Which solvable potential comes closest to a sum of two powers?

In the continuum in three dimensions, H = −∇² + V(r) (ħ = 1, mass ½), with V(r) = r^(3/2) − 1/r. With n radial nodes, bound the levels (n = 1, ℓ = 2), (n = 0, ℓ = 4), (n = 3, ℓ = 0) and (n = 0, ℓ = 6) by pointwise comparison with solvable potentials. Errors, in brackets, are relative to the kinetic energy.

Bounds are rounded outwards (lower ones down, upper ones up). Errors and the gap come from the printed numbers.

Let U be V plus the centrifugal term. If U − W ≥ c everywhere, min–max puts each level above c plus W's level, and U − W ≤ c puts it below. Each c is proved in interval arithmetic, for rounded parameters. Only some of the forms tried are listed. On each side the last is the best, leaving aside any that barely improves on a simpler one. Errors are measured from the middle of the node count's interval.

For n = 1, ℓ = 2, U = r^(3/2) − 1/r + 6/r², and a validated node count gives 7.8529 < E < 7.8530, with a kinetic energy near 3.70.
- The Coulomb form, W = s(s − 1)/r² − b/r, has the level −b²/(2n + 2s)². With s = 3 and b = 13.6: W = 6/r² − 13.6/r and U − W ≥ 8.964, tightest at r ≈ 2.3. Adding −(13.6/8)² ≈ −2.890 gives E ≥ 6.07 (48%).
- The Pöschl–Teller form, W = α²s(s − 1)/sinh²(αr) − α²b(b + 1) sech²(αr), has the level −α²(b − s − 2n)² if b > s + 2n. With α = 0.16, s = 2.82 and b = 29.9: W = 0.13138944/sinh²(0.16r) − 23.652096 sech²(0.16r) and U − W ≥ 23.9229, tightest at r ≈ 3.5. Adding −(0.16·25.08)² ≈ −16.1026 gives E ≥ 7.820 (0.89%).
- From below, the search found no gain from moving s away from 3 in the Coulomb form.
- The oscillator form, W = s(s − 1)/r² + b²r², has the level b(4n + 2s + 1). With s = 3 and b = 0.684: W = 6/r² + 0.467856r² and U − W ≤ 0.661, tightest at r ≈ 2.8. Adding 0.684·11 ≈ 7.524 gives E ≤ 8.19 (9.1%).
- The trigonometric Rosen–Morse form, W = s(s − 1)α²/sin²(αr) − bα cot(αr), has the level −b²/(2n + 2s)² + α²(n + s)² inside a wall at π/α. With α = 0.47, s = 3.94 and b = 10.9: W = 2.55881724/sin²(0.47r) − 5.123 cot(0.47r) and U − W ≤ 3.804, tightest at r ≈ 1.3 and 3.5. Adding 2.3218² − (10.9/9.88)² ≈ 4.174 gives E ≤ 7.98 (3.4%).
- From above, the search found no gain from moving s away from 3 in the oscillator form.
The gap is 4.3%. This is how far the two best curves lie from U:
r | 0.87 | 1.3 | 3 | 3.7 | 4.4
probability inside r | 2% | 13% | 52% | 86% | 98%
Pöschl–Teller, below | 0.129 | 0.005 | 0.020 | 0.003 | 0.104
trigonometric Rosen–Morse, above | 0.579 | 0.001 | 0.070 | 0.021 | 0.584

For n = 0, ℓ = 4, U = r^(3/2) − 1/r + 20/r², and a validated node count gives 8.07409 < E < 8.07410, with a kinetic energy near 3.73.
- Coulomb, with s = 5 and b = 18.8: W = 20/r² − 18.8/r and U − W ≥ 11.029, tightest at r ≈ 2.7. Adding −(18.8/10)² ≈ −3.534 gives E ≥ 7.49 (16%).
- Pöschl–Teller, with α = 0.14, s = 4.81 and b = 37.1: W = 0.35919156/sinh²(0.14r) − 27.704796 sech²(0.14r) and U − W ≥ 28.50135, tightest at r ≈ 3.4. Adding −(0.14·32.29)² ≈ −20.43582 gives E ≥ 8.0655 (0.23%).
- Oscillator, with s = 5 and b = 0.682: W = 20/r² + 0.465124r² and U − W ≤ 0.683, tightest at r ≈ 2.9. Adding 0.682·11 ≈ 7.502 gives E ≤ 8.19 (3.1%).
- Trigonometric Rosen–Morse, with α = 0.39, s = 6.34 and b = 17.9: W = 5.14943676/sin²(0.39r) − 6.981 cot(0.39r) and U − W ≤ 3.9787, tightest at r ≈ 2.1 and 3.4. Adding 2.4726² − (17.9/12.68)² ≈ 4.1209 gives E ≤ 8.100 (0.69%).

For n = 3, ℓ = 0, U = r^(3/2) − 1/r, and a validated node count gives 10.130 < E < 10.131, with a kinetic energy near 4.78.
- Pöschl–Teller, with α = 0.2, s = 0.77 and b = 22.2: W = −0.007084/sinh²(0.2r) − 20.6016 sech²(0.2r) and U − W ≥ 19.276, tightest at r ≈ 0.34 and 4.0. Adding −(0.2·15.43)² ≈ −9.523 gives E ≥ 9.75 (8.0%).
- Trigonometric Rosen–Morse, with α = 0.52, s = 1.9 and b = 6.97: W = 0.462384/sin²(0.52r) − 3.6244 cot(0.52r) and U − W ≤ 5.135, tightest at r ≈ 0.59 and 4.1. Adding 2.548² − (6.97/9.8)² ≈ 5.986 gives E ≤ 11.13 (21%).
- Oscillator, with s = 1 and b = 0.648: W = 0.419904r² and U − W ≤ 1.122, tightest at r ≈ 3.4. Adding 0.648·15 ≈ 9.720 gives E ≤ 10.85 (15%).

For n = 0, ℓ = 6, U = r^(3/2) − 1/r + 42/r², and a validated node count gives 10.74464 < E < 10.74465, with a kinetic energy near 4.83.
- Coulomb, with s = 7 and b = 29.8: W = 42/r² − 29.8/r and U − W ≥ 14.72, tightest at r ≈ 3.3. Adding −(29.8/14)² ≈ −4.531 gives E ≥ 10.18 (12%).
- Pöschl–Teller, with α = 0.11, s = 6.76 and b = 56.5: W = 0.47114496/sinh²(0.11r) − 39.309875 sech²(0.11r) and U − W ≥ 40.67641, tightest at r ≈ 4.0. Adding −(0.11·49.74)² ≈ −29.93622 gives E ≥ 10.7401 (0.094%).
- Oscillator, with s = 7 and b = 0.646: W = 42/r² + 0.417316r² and U − W ≤ 1.1513, tightest at r ≈ 3.4. Adding 0.646·15 ≈ 9.6900 gives E ≤ 10.842 (2.0%).
- Trigonometric Rosen–Morse, with α = 0.33, s = 8.71 and b = 26.6: W = 7.31308149/sin²(0.33r) − 8.778 cot(0.33r) and U − W ≤ 4.832, tightest at r ≈ 2.7 and 3.9. Adding 2.8743² − (26.6/17.42)² ≈ 5.9299 gives E ≤ 10.762 (0.36%).

By these comparisons, the step from (n = 1, ℓ = 2) up to (n = 0, ℓ = 4) is between 0.08 and 0.28, which proves their order.